A particle in a convex hexagon

The vertices are A(0, 0), B(4, 0), C(6, 1), D(3, 2), E(2, 2) and F(0, 1). Bound the lowest eigenvalue λ of the continuum −∇² with hard walls.

Bounds are rounded outwards (lower ones down, upper ones up), and mean energies are rounded up. Gaps and errors come from the printed bounds.

Each side has a linear function d that vanishes on it, and a point's distance from it is d/|∇d|.

side | function | length | value at (2, 1) | length/distance
AB | d₁ = y | 4 | 1 | 4
BC | d₂ = 2y + 4 − x | √5 | 4 | 5/4
CD | d₃ = 9 − x − 3y | √10 | 4 | 5/2
DE | d₄ = 2 − y | 1 | 1 | 1
EF | d₅ = x + 2 − 2y | √5 | 2 | 5/2
FA | d₆ = x | 1 | 2 | 1/2

The area is S = 8.5, the perimeter P = 13.634, and the last column adds up to Q = 11.750. As d₁ + d₄ = 2, the inradius is R ≤ 2/(1 + 1) ≤ 1.000. With j = 2.4048255… the first zero of J₀, the classical inequalities for convex regions give:

name | inequality | bound
Hersch | λ ≥ (π/2R)² | 2.467
Makai | λ ≥ (πP/4S)² | 1.587
Faber–Krahn | λ ≥ πj²/S | 2.137
Pólya–Szegő | λ ≤ j²Q/2S | 3.998
Pólya | λ ≤ (πP/2S)² | 6.349

Next, |∇ψ|² = (1/10)(∂xψ + 3∂yψ)² + (1/10)(3∂xψ − ∂yψ)². The longest chords in these directions are (2/3)×(1, 3) (between E and (4/3, 0)) and (6/5)×(3, −1) (between E and (28/5, 4/5)). On a chord t×v, the squared derivative along v costs at least π²/t², so λ ≥ π²(9/40 + 5/72) ≥ 2.906.

Barta's bound is the infimum of −∇²φ/φ for a positive φ. With φ = d₁ d₃^0.3 d₄^0.7 d₅^0.2 d₆^0.5 that ratio is

2.1/d₃² + 0.21/d₄² + 0.8/d₅² + 0.25/d₆² + 1.8/(d₁d₃) + 1.4/(d₁d₄) + 0.8/(d₁d₅) − 1.26/(d₃d₄) − 0.6/(d₃d₅) + 0.3/(d₃d₆) − 0.56/(d₄d₅) − 0.2/(d₅d₆).

Exact Bernstein coefficients on 14 triangles show it to be at least 2.1. At (2.5, 1.1), where d = (1.1, 3.7, 3.2, 0.9, 2.3, 2.5), it is 2.110. This bound is below Hersch's.

Crouzeix–Raviart elements prove λ₂ ≥ 5.24, so Temple's bound is mean − variance/(5.24 − mean). The trial states are d₁d₂d₃d₄d₅d₆ times a polynomial. The mean energy and variance below belong to the polynomial that is best for Temple, and Rayleigh's upper bound has its own.

degree | terms | mean | variance | Temple | Rayleigh | gap/Rayleigh | time
0 | 1 | 4.268 | 13.1 | no bound | 4.268 | – | 5 ms
1 | 3 | 3.923 | 8.81 | no bound | 3.866 | – | 5 ms
2 | 6 | 3.626 | 6.37 | no bound | 3.510 | – | 7 ms
4 | 15 | 3.665 | 4.839 | 0.592 | 3.385 | 83% | 10 ms
6 | 28 | 3.697 | 3.977 | 1.119 | 3.347 | 67% | 20 ms
8 | 45 | 3.692 | 3.38 | 1.508 | 3.3344 | 55% | 30 ms

Lehmann–Goerisch with 861 quintic finite-element functions gives 3.325914 ≤ λ ≤ 3.325916. Measured from the latter, Temple's error at degree 8 is about 210 times Rayleigh's. At D, with 161.6°, ψ grows as r^1.11, but these polynomials as r².